An expectation value from energy bounds for a quadratic-plus-quartic potential in four dimensions

(a) A particle in four dimensions has H = −∇² + V with V = 2r⁴ + 9r² (ħ²/2m = 1). E₀ is its lowest energy. Enclose ⟨r⟩₀, the average in the eigenstate of energy E₀.
(b) E₀ is its lowest energy with angular momentum ℓ = 1. The rest is as in (a).
(c) E₀ is its lowest energy with angular momentum ℓ = 3. The rest is as in (a).

Bounds are rounded outwards (lower ones down, upper ones up). Gaps and percentages come from the rounded numbers as printed.

(a) The ground state has no node, so work among radial states. Here ∇²ψ = ψ″ + 3ψ′/r, with weight r³.

If H + λO ≥ e, then E₀ + λ⟨O⟩₀ ≥ e. With an upper bound on E₀, each sign of λ bounds ⟨O⟩₀ from one side. Here O = r. Take ψ = (1 + r²/3)φ with φ = e^(−2r²), so that ψ′/φ = −4r³/3 − 10r/3. Averaging over the normalized φ², ⟨rⁿ⁺²⟩/⟨rⁿ⟩ = (n + 4)/8, so ⟨r²⟩ = 1/2, ⟨r⁴⟩ = 3/8, ⟨r⁶⟩ = 3/8 and ⟨r⁸⟩ = 15/32. Then
  norm = ⟨r⁴/9 + 2r²/3 + 1⟩ = 1/24 + 1/3 + 1 = 11/8
  kinetic = ⟨16r⁶/9 + 80r⁴/9 + 100r²/9⟩ = 2/3 + 10/3 + 50/9 = 86/9
  potential = ⟨2r⁸/9 + 7r⁶/3 + 8r⁴ + 9r²⟩ = 5/48 + 7/8 + 3 + 9/2 = 407/48
and E₀ ≤ (86/9 + 407/48)/(11/8) = 2597/198 < 13.117. That decimal is used below.

For real W(r), integrating ‖ψ′ + Wψ‖² by parts gives H = A†A + U, with A = d/dr + W and U = V + div W − W², where div W = W′ + 3W/r (it is enough to treat ψ that vanish near r = 0). As A†A ≥ 0, H ≥ inf U, and a number lies under U if the difference can be written with no negative term.

With λ = 3, V becomes 2r⁴ + 9r² + 3r. For W = 56r/15,
  div W = 224/15 and W² = 3136r²/225
  U = 2r⁴ − 1111r²/225 + 3r + 224/15
  U − 224/15 = 2r⁴ − 1111r²/225 + 3r = r(r − 9/10)²(2r + 139/40) + (1/8)r(r − 109/90)² + 77r/40500 ≥ 0
so H + 3O ≥ 224/15 > 14.933. Hence ⟨O⟩₀ ≥ (224/15 − 13.117)/3 = 5449/9000 > 0.605.

With λ = −3, V becomes 2r⁴ + 9r² − 3r. For W = 59r²/100 + 68r/25,
  div W = 59r/20 + 272/25 and W² = 3481r⁴/10000 + 2006r³/625 + 4624r²/625
  U = 16519r⁴/10000 − 2006r³/625 + 1001r²/625 − r/20 + 272/25
  U − 543/50 = (16519/10000)r²(r − 16048/16519)² + (1/32)(r − 4/5)² + 5977r²/528608 ≥ 0
so H − 3O ≥ 543/50 = 10.86. Hence ⟨O⟩₀ ≤ (543/50 − 13.117)/(−3) = 2257/3000 < 0.753.

So 0.605 ≤ ⟨r⟩₀ ≤ 0.753, a gap of 59% of the observable's standard deviation (0.252). Numerically (uncertified) ⟨r⟩₀ ≈ 0.7111. On the same scale the lower bound misses it by 42%, and the upper by 17%.

(b) Writing ψ = rYf(r), with Y a spherical harmonic, makes f a radial function in 6 dimensions, with ∇²f = f″ + 5f′/r and weight r⁵.

Take f = (1 + 3r²/4)φ with φ = e^(−9r²/4), so that f′/φ = −27r³/8 − 3r. Averaging over the normalized φ², ⟨rⁿ⁺²⟩/⟨rⁿ⟩ = (n + 6)/9, so ⟨r²⟩ = 2/3, ⟨r⁴⟩ = 16/27, ⟨r⁶⟩ = 160/243 and ⟨r⁸⟩ = 640/729. Then
  norm = ⟨9r⁴/16 + 3r²/2 + 1⟩ = 1/3 + 1 + 1 = 7/3
  kinetic = ⟨729r⁶/64 + 81r⁴/4 + 9r²⟩ = 15/2 + 12 + 6 = 51/2
  potential = ⟨9r⁸/8 + 129r⁶/16 + 31r⁴/2 + 9r²⟩ = 80/81 + 430/81 + 248/27 + 6 = 580/27
and E₀ ≤ (51/2 + 580/27)/(7/3) = 2537/126 < 20.135. That decimal is used below.

For real W(r), integrating ‖f′ + Wf‖² by parts gives H = A†A + U, with A = d/dr + W and U = V + div W − W², where div W = W′ + 5W/r (it is enough to treat f that vanish near r = 0).

With λ = 5, V becomes 2r⁴ + 9r² + 5r. For W = 4r,
  div W = 24 and W² = 16r²
  U = 2r⁴ − 7r² + 5r + 24
  U − 6899/288 = 2r⁴ − 7r² + 5r + 13/288 = (r − 13/12)²(2r² + 13r/3 + 35/936) + (1/234)(r − 13/24)² ≥ 0
so H + 5O ≥ 6899/288 > 23.954. Hence ⟨O⟩₀ ≥ (6899/288 − 20.135)/5 = 27503/36000 > 0.763.

With λ = −5, V becomes 2r⁴ + 9r² − 5r. For W = 2r²/3 + 13r/5,
  div W = 14r/3 + 78/5 and W² = 4r⁴/9 + 52r³/15 + 169r²/25
  U = 14r⁴/9 − 52r³/15 + 56r²/25 − r/3 + 78/5
  U − 623/40 = 14r⁴/9 − 52r³/15 + 56r²/25 − r/3 + 1/40 = (14/9)(r² − 39r/35 + 1/12)² + (4/115)(r − 23/36)² + 1579r²/108675 ≥ 0
so H − 5O ≥ 623/40 = 15.575. Hence ⟨O⟩₀ ≤ (623/40 − 20.135)/(−5) = 114/125 = 0.912.

So 0.763 ≤ ⟨r⟩₀ ≤ 0.912, a gap of 60% of the observable's standard deviation (0.249). Numerically (uncertified) ⟨r⟩₀ ≈ 0.8722. On the same scale the lower bound misses it by 44%, and the upper by 16%.

(c) Writing ψ = r³Yf(r), with Y a spherical harmonic, makes f a radial function in 10 dimensions, with ∇²f = f″ + 9f′/r and weight r⁹.

Take f = (1 + r²/2)φ with φ = e^(−9r²/4), so that f′/φ = −9r³/4 − 7r/2. Averaging over the normalized φ², ⟨rⁿ⁺²⟩/⟨rⁿ⟩ = (n + 10)/9, so ⟨r²⟩ = 10/9, ⟨r⁴⟩ = 40/27, ⟨r⁶⟩ = 560/243 and ⟨r⁸⟩ = 8960/2187. Then
  norm = ⟨r⁴/4 + r² + 1⟩ = 10/27 + 10/9 + 1 = 67/27
  kinetic = ⟨81r⁶/16 + 63r⁴/4 + 49r²/4⟩ = 35/3 + 70/3 + 245/18 = 875/18
  potential = ⟨r⁸/2 + 17r⁶/4 + 11r⁴ + 9r²⟩ = 4480/2187 + 2380/243 + 440/27 + 10 = 83410/2187
and E₀ ≤ (875/18 + 83410/2187)/(67/27) < 34.96. That decimal is used below.

For real W(r), integrating ‖f′ + Wf‖² by parts gives H = A†A + U, with A = d/dr + W and U = V + div W − W², where div W = W′ + 9W/r (it is enough to treat f that vanish near r = 0).

With λ = 9, V becomes 2r⁴ + 9r² + 9r. For W = 22r/5,
  div W = 44 and W² = 484r²/25
  U = 2r⁴ − 259r²/25 + 9r + 44
  U − 9853/225 = 2r⁴ − 259r²/25 + 9r + 47/225 = (r − 4/3)²(2r² + 16r/3 + 49/900) + (227/900)(r − 2/3)² ≥ 0
so H + 9O ≥ 9853/225 > 43.791. Hence ⟨O⟩₀ ≥ (9853/225 − 34.96)/9 = 1987/2025 > 0.981.

With λ = −9, V becomes 2r⁴ + 9r² − 9r. For W = 23r²/30 + 37r/15,
  div W = 253r/30 + 74/3 and W² = 529r⁴/900 + 851r³/225 + 1369r²/225
  U = 1271r⁴/900 − 851r³/225 + 656r²/225 − 17r/30 + 74/3
  U − 6289/256 = (r − 5/4)²[(1271/900)(r − 453/5084)² + 29129/610080] + (1/48)(r − 5/8)² ≥ 0
so H − 9O ≥ 6289/256 > 24.566. Hence ⟨O⟩₀ ≤ (6289/256 − 34.96)/(−9) = 7391/6400 < 1.155.

So 0.981 ≤ ⟨r⟩₀ ≤ 1.155, a gap of 72% of the observable's standard deviation (0.241). Numerically (uncertified) ⟨r⟩₀ ≈ 1.1089. On the same scale the lower bound misses it by 53%, and the upper by 19%.